An acceptor in a cubic valence band

The Luttinger parameters are γ₁ = 1, γ₂ = 0.3 and γ₃ = 0.1. With spin-3/2 matrices J, in effective atomic units, H = 0.875p² − 0.3Σ_a p_a²J_a² − 0.1Σ_(a<b) p_ap_b(J_aJ_b + J_bJ_a) − 1/r. Enclose E, the lowest level with F_z = L_z + J_z ≡ 3/2 mod 4 and odd parity, in the 3D continuum.

Bounds, including intermediate ones, are rounded outwards (lower ones down, upper ones up), and each ε up to which W ≥ 0 is proved is rounded down; even an exact value may get a small safety margin. Gaps and percentages come from the printed numbers.

The bands' inverse masses are 0.4 and 1.6 along [001], and 0.8 and 1.2 along [111]. The kinetic energy is ½p·Gp for a 12×12 matrix G, whose symmetric choice has eigenvalues 0.2315 (×4), 0.7 (×2), 1.468 (×4) and 1.9 (×2). The momenta commute, so 0.2iε_abc J_c can be added to G_ab for free, which makes them 0.4 (×6), 1.2 (×4) and 2.4 (×2).

The kinetic energy is at least 0.1995p², and the sector's lowest Coulomb level has n = 2, so E ≥ −1/(2·0.399·2²) ≥ −0.3133. From above, the trial function r e^(−λr) with nℓ, m, spin = 2p, 0, 3/2 has ⟨H⟩ = 0.38λ² − 0.5λ, and λ = 0.66 gives E ≤ −0.1644.

To prove E ≥ ε, show that H − ε has no negative eigenvalue. For a share t of the kinetic energy, write H − ε = [t(p² + λ²)/2 − 1/r] + W. The bracket is diagonal in the Sturmians, which are Coulomb functions with the common exponent λ and ⟨1/r⟩ = 1. Its entries are tλn − 1, with n = radial nodes + ℓ + 1, so only the first few are negative. W is a sum of squares ‖Xψ‖². Projecting each Xψ on a few Sturmians can only lower it, and leaves a finite matrix (Bazley–Fox).

Now every square is projected on n ≤ N + 1 and ℓ ≤ max ℓ + 1. The upper bound is Rayleigh–Ritz's on n ≤ N, with its own λ, and both are checked in interval arithmetic.
N | max ℓ | functions | λ | t | lower | upper | gap/binding | seconds, given λ
2 | 1 | 3 | 1.1 | 0.36 | −0.222 | −0.180 | 0.21 | 0.04
3 | 2 | 6 | 1 | 0.39 | −0.218 | −0.180 | 0.19 | 0.06
4 | 3 | 16 | 1.2 | 0.28 | −0.2041 | −0.1995 | 0.023 | 0.07
6 | 5 | 47 | 1.2 | 0.28 | −0.20221 | −0.20153 | 0.0034 | 0.09
8 | 6 | 89 | 1.5 | 0.17 | −0.20194 | −0.20167 | 0.0013 | 0.1
11 | 7 | 212 | 1.5 | 0.17 | −0.201821 | −0.201787 | 1.7e-4 | 0.2
15 | 8 | 356 | 1.5 | 0.17 | −0.2018089 | −0.2017927 | 8.0e-5 | 0.5
19 | 9 | 690 | 2 | 0.1 | −0.2018020 | −0.2018007 | 6.4e-6 | 1
The binding energy obeys 0.2018007 ≤ −E ≤ 0.2018020, and relative gaps use its lower end. The earlier lower bound falls short of the best upper one by 55% (G's least eigenvalue).

At N = 11 and ε = −0.201821, W = ½p·(G − 0.17)p + 0.010571.

Keeping only the lowest angular momenta, at N = 11 and the same λ, with t searched afresh:
max ℓ | its weight in ψ at N = 19 (uncertified) | lower | upper
1 | 0.9428 | −0.226 | −0.180
3 | 0.0533 | −0.2031 | −0.2000
5 | 0.0037 | −0.201899 | −0.20168

At N = 11 and λ = 1.5, a small t leaves more Sturmians with tλn < 1, and a large t makes W ≥ 0 fail sooner:
t | 1/(tλ) | W ≥ 0 is proved up to ε = | lower
0.02 | 33.3 | −0.0225 | none found
0.04 | 16.7 | −0.0450 | none found
0.09 | 7.41 | −0.1013 | −0.201832
0.17 | 3.92 | −0.1913 | −0.201821
0.28 | 2.38 | −0.3150 | −0.316

The best Ritz function's moments (uncertified), with the first trial's in brackets, are ⟨1/r⟩ ≈ 0.404 (0.330), ⟨r⟩ ≈ 3.13 (3.79), ⟨p²⟩ ≈ 0.702 (0.436), ⟨J_z⟩ ≈ 1.04 (1.50) and ⟨J_z²⟩ ≈ 1.65 (2.25).

Other levels, bounded the same way:
sector | level | lower | upper | level − E ≥ | ≤
F_z ≡ 3/2 mod 4, even | 1 | −0.59581 | −0.59548 | −0.39401 | −0.39367
F_z ≡ 1/2 mod 4, even | 1 | −0.59581 | −0.59548 | −0.39401 | −0.39367
F_z ≡ 1/2 mod 4, odd | 1 | −0.20181 | −0.20179 | −0.00001 | 0.00002

Varying a factor on γ₂ and γ₃:
factor | binding at least | at most
0.3 | 0.13876 | 0.13877
0.6 | 0.15843 | 0.15845
0.9 | 0.18816 | 0.18818
1 | 0.20180 | 0.20181